Bound states of a waveguide dead end with one lead

· · · A · B ·
· C D E F G ·
H I · J K L ·
M · · N O P Q
R · · · S · ↓

The lettered columns are 3, 3, 5, 4, 5, 4 and 4 wide, and the rows, from the top, 5, 5, 4, 3 and 4 high. The arrow continues its row or column to infinity. With hard walls, bound the eigenvalues λₙ of −∇² below the continuum.

Bounds are rounded outwards (lower ones down, upper ones up). Gaps and binding energies come from the printed numbers.

The lead is 4 wide, so the continuum's edge is π²/16 = 0.6168503. Hersch's method gives each shared border its own number p, and adds p∫ψ² over that border to the energy on one side and −p∫ψ² on the other, which changes nothing in total. Each piece then separates into intervals with these Robin coefficients at their ends (∞ at walls), and λ₁ is at least the lowest piece's level. The table gives each interval's two coefficients and its ground state, with rounded constants and coordinates measured within the piece, and adds up the exact levels, each rounded down.

piece | x ends: ground state | y ends: ground state | level ≥
A | (∞, ∞): sin(πx/4) | (−0.71, ∞): sinh(0.709(5−y)) | 0.616 − 0.503 = 0.113
B | (∞, ∞): sin(πx/4) | (−0.71, ∞): sinh(0.709(5−y)) | 0.616 − 0.503 = 0.113
C | (∞, −0.46): sinh(0.370x) | (0.67, ∞): sin(0.500(5−y)) | −0.137 + 0.250 = 0.113
D | (0.46, −0.53): cosh(0.530x + 1.3) | (∞, ∞): sin(πy/5) | −0.282 + 0.394 = 0.112
E | (0.53, −0.07): sin(0.218x + 0.39) | (0.01, 0.71): sin(0.253(5−y) + 0.34) | 0.047 + 0.064 = 0.111
F | (0.07, 0.13): cos(0.190x − 0.35) | (−0.06, ∞): sin(0.271(5−y)) | 0.036 + 0.073 = 0.109
G | (−0.13, ∞): sin(0.286(4−x)) | (−0.09, 0.71): sin(0.170(5−y) + 0.23) | 0.081 + 0.028 = 0.109
H | (∞, −0.59): sinh(0.547x) | (0.99, ∞): sin(0.642(4−y)) | −0.300 + 0.411 = 0.111
I | (0.59, ∞): sin(0.747(3−x)) | (∞, −0.67): sinh(0.663y) | 0.557 − 0.441 = 0.116
J | (∞, −0.14): sin(0.275x) | (0.19, −0.01): cos(0.186y − 0.80) | 0.075 + 0.034 = 0.109
K | (0.14, 0.17): cos(0.234x − 0.54) | (0.18, 0.06): cos(0.230y − 0.66) | 0.054 + 0.052 = 0.106
L | (−0.17, ∞): sin(0.237(4−x)) | (0.14, 0.09): cos(0.230y − 0.55) | 0.056 + 0.052 = 0.108
M | (∞, ∞): sin(πx/3) | (0.99, −0.99): exp(0.99y) | 1.096 − 0.981 = 0.115
N | (∞, −0.28): sinh(0.152x) | (∞, −0.19): sin(0.363y) | −0.024 + 0.131 = 0.107
O | (0.28, 0.28): cos(0.300x − 0.75) | (0.55, −0.18): sin(0.133y + 0.24) | 0.090 + 0.017 = 0.107
P | (−0.28, 0.7): sinh(0.244(4−x) + 0.36) | (∞, −0.14): sin(0.415y) | −0.060 + 0.172 = 0.112
Q | (−0.7, ∞): sinh(0.695(4−x)) | (0.71, ∞): sin(0.772(3−y)) | −0.483 + 0.595 = 0.112
R | (∞, ∞): sin(πx/3) | (∞, −0.99): sinh(0.989y) | 1.096 − 0.979 = 0.117
S | (∞, ∞): sin(πx/5) | (∞, −0.55): sinh(0.535y) | 0.394 − 0.287 = 0.107

The lead at Q, with p = −0.71, has π²/16 − 0.71² ≥ 0.112. So λ₁ ≥ 0.106.

Cutting off a lead 1.5 widths down with a Robin wall of coefficient κ leaves a tail that costs at least its threshold minus κ². So λₙ is at least the smaller of that and the cut region's n-th level, which finite elements bound by Lehmann–Goerisch. The same functions, with tails that decay at the rate κ, give upper bounds. Binding is the edge minus the upper bound.

n | κ | lower | upper | binding/edge | gap/binding
1 | 0.7087 | 0.114370 | 0.114371 | 81.5% | 0.00020%
2 | 0.5957 | 0.261800 | 0.261808 | 57.6% | 0.0023%
3 | 0.572 | 0.289556 | 0.289558 | 53.1% | 0.00061%
4 | 0.4625 | 0.402844 | 0.402850 | 34.7% | 0.0028%
5 | 0.3584 | 0.488295 | 0.488303 | 20.8% | 0.0062%
6 | 0.3202 | 0.514227 | 0.514249 | 16.6% | 0.021%
7 | 0.2527 | 0.552928 | 0.552933 | 10.4% | 0.0078%

Neumann cuts at the arrows' tails leave level 8 at or above 0.6359, so exactly seven levels lie below the edge. The maps give the trial probabilities in percent (uncertified), with the sign of ψ, or ± where both signs matter.

n = 1, with under 1% in the lead:
 ·  ·  · <1  · <1  ·
 · <1 <1  7 21  5  ·
<1 <1  ·  9 36  8  ·
<1  ·  ·  2  9  2 <1
<1  ·  ·  ·  1  ·  ·

n = 2, with under 1% in the lead:
  ·   ·   ·  +1   ·  <1   ·
  ·  <1  +5 +35 +12  −2   ·
 <1  <1   ·  +7 ±11 −11   ·
 <1   ·   ·  <1 −10  −5  <1
 <1   ·   ·   ·  −1   ·   ·

n = 3, with under 1% in the lead:
  ·   ·   ·  <1   ·  +1   ·
  ·  <1  <1  ±1 +21 +21   ·
 <1  <1   · −11 ±13  +7   ·
 <1   ·   ·  −6 −16  <1  <1
 <1   ·   ·   ·  −3   ·   ·

n = 4, with under 1% in the lead:
  ·   ·   ·  +2   ·  <1   ·
  ·  +2 +22 +22  −6  −2   ·
 <1  <1   ·  −7 ±10 +10   ·
 <1   ·   ·  −2  ±6  +8  <1
 <1   ·   ·   ·  +1   ·   ·

n = 5, with under 1% in the lead:
  ·   ·   ·  <1   ·  +3   ·
  ·  +8 +25  ±3  ±8 +21   ·
 <1  +1   ·  ±3  ±6  −5   ·
 <1   ·   ·  +4  ±7  −3  <1
 <1   ·   ·   ·  +3   ·   ·

n = 6, with under 1% in the lead:
  ·   ·   ·  +1   ·  +1   ·
  ·  −7 −14  +6 +10  +3   ·
 <1  −1   ·  −6  −8  −5   ·
 <1   ·   ·  ±1 +19  <1  <1
 <1   ·   ·   · +18   ·   ·

n = 7, with under 1% in the lead:
  ·   ·   ·  −1   ·  −2   ·
  ·  +9 +12  −7 +15 −13   ·
 <1  +1   · −13  +8  −9   ·
 <1   ·   ·  −4  ±2  −2  <1
 <1   ·   ·   ·  +2   ·   ·